Lowest level of a quantum-well structure with 150 meV barriers

In this cross-section the outer rectangles reach to infinity. The inner columns are 3, 8 and 5 nm wide, and the inner rows, from the top, 4 and 3 nm high.

  1   [2]   3    4    5
  6   [7]  [8]  [9]  10
 11   12  [13] [14]  15
 16   17   18  [19]  20

Brackets mark the well material, with V = 0 and effective mass m = 0.067. Elsewhere V = 150 meV and m = 0.084. Bound the lowest level E of −∇·c∇ + V in the plane, where c = (38.1/m) meV·nm², and its binding energy below the continuum of the quantum wells. Where is the coarse lower bound's slack?

Bounds, including those on the binding energy, are rounded outwards (lower ones down, upper ones up). Gaps and binding energies come from the printed bounds.

In meV and nm, c = 568.7 in the well and 453.6 outside. Motion along any one column or row costs at least that line's one-dimensional lowest level ε.

line | well widths | ε ≥
column 1, 6, 11, 16 | no well | 150
column 2, 7, 12, 17 | unbounded | 0
column 3, 8, 13, 18 | 7 nm | 42.5
column 4, 9, 14, 19 | unbounded | 0
column 5, 10, 15, 20 | no well | 150
row 1, 2, 3, 4, 5 | 3 nm | 93.3
row 6, 7, 8, 9, 10 | 16 nm | 13.4
row 11, 12, 13, 14, 15 | 13 nm | 18.5
row 16, 17, 18, 19, 20 | 5 nm | 61.3

The outermost lines put the continuum's edge between 61.3288 and 61.3289. With ε as the potential along the other axis, and the smaller c throughout, the adiabatic bound is E ≥ 36.2 by columns and 41.5 by rows. Hard walls around a 13×7 nm rectangle give E ≤ 568.7×218π²/8281 ≤ 147.8, too high to show binding.

Hersch's method gives each shared border its own number p, and adds p∫ψ² over that border to the energy on one side and −p∫ψ² on the other, which changes nothing in total. Each rectangle then separates into intervals with these Robin coefficients at their ends (c∂ψ/∂n + pψ = 0), and E is at least the lowest rectangle's level. The table gives each interval's two coefficients and its ground state, with rounded constants and coordinates measured within the rectangle, and adds up the exact levels, each rounded down.

rectangle | x ends: ground state | y ends: ground state | level ≥
1 | (open, −208): exp(0.459x) | (−48, open): exp(−0.106y) | 150 − 95.4 − 5.1 = 49.5
2 | (208, 38): cos(0.339x − 0.82) | (−96, open): exp(−0.169y) | 65.4 − 16.3 = 49.1
3 | (−38, 0): cosh(0.115(8−x)) | (−206, open): exp(−0.454y) | 150 − 6.1 − 93.6 = 50.3
4 | (0, 156): cos(0.206x) | (−232, open): exp(−0.511y) | 150 + 19.2 − 118.7 = 50.5
5 | (−156, open): exp(−0.344x) | (−146, open): exp(−0.322y) | 150 − 53.7 − 47.0 = 49.3
6 | (open, −248): exp(0.547x) | (116, 48): cos(0.277y − 0.74) | 150 − 135.6 + 34.8 = 49.2
7 | (248, −104): sin(0.0609x + 0.14) | (118, 96): cos(0.288y − 0.62) | 2.1 + 47.2 = 49.3
8 | (104, 22): cos(0.145x − 0.90) | (10, 206): cos(0.256y − 0.069) | 11.9 + 37.2 = 49.1
9 | (−22, 230): sin(0.187(5−x) + 0.43) | (−20, 232): sin(0.227(4−y) + 0.51) | 19.8 + 29.3 = 49.1
10 | (−230, open): exp(−0.507x) | (−24, 146): sin(0.191(4−y) + 0.54) | 150 − 116.7 + 16.5 = 49.8
11 | (open, −182): exp(0.401x) | (138, −116): sinh(0.243y + 1.1) | 150 − 73.1 − 26.8 = 50.1
12 | (182, −190): cosh(0.420x + 1.9) | (212, −118): sinh(0.209y + 0.48) | 150 − 80.2 − 19.9 = 49.9
13 | (190, 0): cos(0.145(8−x)) | (164, −10): cos(0.258y − 0.84) | 11.9 + 37.7 = 49.6
14 | (0, 230): cos(0.216x) | (52, 20): cos(0.201y − 0.43) | 26.5 + 22.8 = 49.3
15 | (−230, open): exp(−0.507x) | (26, 24): cos(0.189y − 0.29) | 150 − 116.7 + 16.2 = 49.5
16 | (open, −162): exp(0.357x) | (open, −138): exp(0.304y) | 150 − 57.9 − 42.0 = 50.1
17 | (162, −80): sinh(0.0481x + 0.14) | (open, −212): exp(0.467y) | 150 − 1.1 − 99.1 = 49.8
18 | (80, −136): cosh(0.301x + 0.67) | (open, −164): exp(0.362y) | 150 − 41.2 − 59.3 = 49.5
19 | (136, 212): cos(0.308x − 0.66) | (open, −52): exp(0.0914y) | 53.9 − 4.8 = 49.1
20 | (−212, open): exp(−0.467x) | (open, −26): exp(0.0573y) | 150 − 99.1 − 1.5 = 49.4

Hence E ≥ 49.1, set by rectangles 2, 8, 9 and 19. Subdividing tightens this. Each row below uses the optimal p on its grid for the lower bound, and Rayleigh–Ritz with piecewise biquadratic functions for the upper one. Those end in exponential tails.

parts per inner side | per open side | numbers p | lower | upper | gap/binding | time
1 | 1 | 31 | 49.42 | 54.84 | 53% | 9 ms
2 | 2 | 142 | 50.67 | 51.62 | 9.3% | 30 ms
4 | 4 | 604 | 50.97 | 51.10 | 1.3% | 70 ms
8 | 8 | 2488 | 51.045 | 51.075 | 0.29% | 0.3 s
16 | 17 | 10676 | 51.0661 | 51.0734 | 0.071% | 1.6 s

It binds by 10.2554 to 10.2628 meV (the table divides by the first), where the adiabatic bound allows 19.9 and the certificate 12.3.

With undivided rectangles, the best p makes all 20 levels equal, and their Lagrange multipliers act as probabilities. On the best trial state the 20 inequalities have a total slack of 51.0734 − 49.42 ≈ 1.7. The shares, uncertified, are:

rectangle | multiplier | trial probability | slack
8 | 23.7% | 24.5% | 7.0%
13 | 18.0% | 18.1% | 9.3%
19 | 18.9% | 14.8% | 16.4%
14 | 11.8% | 13.2% | 5.4%
9 | 10.6% | 12.6% | 1.0%
18 | 4.8% | 5.2% | 43.5%
3 | 2.8% | 2.9% | 7.4%
7 | 2.3% | 2.1% | 2.3%
20 | 2.0% | 1.5% | 1.0%
4 | 0.9% | 1.2% | 0.5%
15 | 0.7% | 0.9% | <0.1%
2 | 1.5% | 0.8% | 2.5%
10 | 0.6% | 0.8% | 0.1%
12 | 0.6% | 0.7% | 1.7%
17 | 0.1% | 0.1% | 1.0%
the other five together | 0.7% | 0.6% | 0.9%